Pairing of 18 active electrons in levels of a periodic 6×6 tight-binding lattice: quasi-spin bounds

Above one frozen level, the model keeps six levels at ε = 0, 1, 2, 3, 4, 5 (in model units), with room for Ω = 4, 4, 4, 10, 4, 4 time-reversed pairs. All 18 electrons are paired (seniority 0). With p_j pairs in level j, and S₊ = Σ S_j₊ creating a pair in any state,
H = 2 p₂ + 4 p₃ + 6 p₄ + 8 p₅ + 10 p₆ − G S₊S₋, G = 0.08.
Bound the lowest energy E in this sector.

Bounds are rounded outwards (lower ones down, upper ones up), and the terms that go into them to the safe side. Gaps come from the printed numbers, unless stated otherwise.

The levels are quasi-spins 2, 2, 2, 5, 2, 2, with S_j₊S_j₋ = p_j(Ω_j − p_j + 1). The Fermi sea p = (4, 4, 1, 0, 0, 0) gives E ≤ 12 − 0.08·(4·1 + 4·1 + 1·4) = 11.04. The total quasi-spin is ≤ 15, so its Casimir gives S₊S₋ ≤ 9·22 = 198 and E ≥ 12 − 0.08·198 = −3.84. The state φ that attains 198 fills each level to 3/10, and has energy (3/10)·156 − 15.84 ≤ 30.960.

Schur complement. The state φ draws 9 of 30 places without replacement, so its energy variance is (9·21/29)·[1096/30 − (156/30)²] ≤ 61.8704. Orthogonal to φ the quasi-spin is ≤ 14, so S₊S₋ ≤ 8·21 and H ≥ 12 − 0.08·168 = −1.44. The lower root of (30.96 − E)(−1.44 − E) = 61.8704 gives E ≥ −3.249.

Two-level pieces. Write H as a sum of five pieces, each with one step of the spectrum and a share of G, so that E is at least the sum of their minima. With q pairs above level k, a piece is tridiagonal in q, for two quasi-spins that Perron–Frobenius makes maximal.
k | piece | quasi-spins | q | lowest ≥
1 | 2 q − 0.00008 S₊S₋ | 2, 13 | 5 to 9 | 9.9908
2 | 2 q − 0.04272 S₊S₋ | 4, 11 | 1 to 9 | −0.0214
3 | 2 q − 0.03704 S₊S₋ | 6, 9 | 0 to 9 | −2.0722
4 | 2 q − 0.00008 S₊S₋ | 11, 4 | 0 to 8 | −0.0101
5 | 2 q − 0.00008 S₊S₋ | 13, 2 | 0 to 4 | −0.0130
Piece 1 has diagonal (9.99088, 11.98944, 13.98832, 15.98752, 17.98704) and off-diagonal −0.00008·(√504, √840, √912, √648). Shifted by −9.9908, its pivots are 8.00×10⁻⁵, 1.96, 4.00, 6.00, 8.0 > 0.
Piece 5 has diagonal (−0.01296, 1.98752, 3.98832, 5.98944, 7.99088) and off-diagonal −0.00008·(√648, √912, √840, √504). Shifted by 0.0130, its pivots are 4.00×10⁻⁵, 1.90, 4.00, 6.00, 8.0 > 0.
Summing all five, E ≥ 7.874.

Pair vibrations (RPA). Close the lowest two levels, with eight pairs and energy 8. Let b = S_j₋/√Ω_j above and S_j₊/√Ω_j below. Then b†b is at most the number of excitations and [b, b†] ≤ 1, so Bogoliubov's sum of squares for true bosons, if stable, still bounds H from below. Give the bosons the coupling 0.071, and bound the other 0.009 of G by the Casimir. The modes solve
4/z + 4/(z − 2) + 4/(4 − z) + 10/(6 − z) + 4/(8 − z) + 4/(10 − z) = 1/0.071.
At z = 3.0376 the left side is at most 1.31683 + 3.85506 + 4.15628 + 3.37565 + 0.80607 + 0.57452 < 1/0.071, so this chemical potential is stable, and the roots below that are ≤ 0.3155 and 2.8583. Their shifts from the closed levels give the zero-point energy, and the extra pair counts at the chemical potential, so E ≥ 8 + 3.0376 − (0.3155 − 0) − (2.8583 − 2) − 0.009·198 ≥ 8.081.

Barta. No off-diagonal element of H is positive, so E is at least the least local energy Hψ/ψ of any ψ > 0. With the amplitude Π x_j^p_j on each placement of the 9 pairs, Hψ/ψ = Σ 2ε_j p_j − G[9 + (Σ p_j/x_j)(Σ (Ω_j − p_j) x_j)]. For x = 1, 1, 0.2579, 0.1604, 0.1183, 0.09438, the five lowest of the 1,372 fillings p and the highest are
(0, 0, 0, 5, 4, 0): 62 − 0.08·(9 + 64.9845·10.21112) ≥ 8.194
(0, 0, 0, 9, 0, 0): 54 − 0.08·(9 + 56.1098·10.04272) ≥ 8.200
(0, 0, 0, 1, 4, 4): 78 − 0.08·(9 + 82.4287·10.4752) ≥ 8.203
(4, 4, 1, 0, 0, 0): 12 − 0.08·(9 + 11.8775·3.22842) ≥ 8.212
(0, 0, 0, 6, 3, 0): 60 − 0.08·(9 + 62.7658·10.16902) ≥ 8.218
(0, 4, 0, 0, 1, 4): 56 − 0.08·(9 + 54.835·6.9905) ≥ 24.614
So E ≥ 8.194.

The projected BCS state (S₁₊ + 0.51 S₂₊ + 0.1 S₃₊ + 0.035 S₄₊ + 0.021 S₅₊ + 0.015 S₆₊)⁹|0⟩/9! has a squared norm of about 0.000380, the t⁹ coefficient of (1 + t)⁴ (1 + 0.2601 t)⁴ (1 + 0.01 t)⁴ (1 + 0.001225 t)¹⁰ (1 + 0.000441 t)⁴ (1 + 0.000225 t)⁴. It has ⟨p⟩ ≈ 3.92, 3.71, 0.969, 0.331, 0.0482, 0.0247 and, from unrounded values, Σ 2ε_j⟨p_j⟩ ≤ 13.90906 and ⟨S₊S₋⟩ ≥ 47.02441, so E ≤ 13.90906 − 0.08·47.02441 ≤ 10.1472. Barta's least and greatest local energies Hψ/ψ for a converged ψ > 0 (1,372 components, 50 ms) give 10.0857 ≤ E ≤ 10.0858, with ⟨p⟩ ≈ 3.92, 3.70, 1.01, 0.303, 0.0449, 0.0232. That upper bound is a gain of 0.9542 on the sea, of which this projected state misses 6.4%.

The column G = 0.08 gives the gap from each lower bound above to 10.0858, as a share of that gain. The other two use their own gains, and retuned, unrounded bounds.
method | G = 0.02 | G = 0.08 | G = 0.32 | time
Casimir | 11374% | 1459% | 91% | <1 ms
Schur | 14836% | 1397% | 67% | <1 ms
two-level pieces | 1269% | 232% | 13% | 0.1 s
bosons | 11% | 210% | 53% | 0.2 s
Barta | 632% | 198% | 6.8% | 90 ms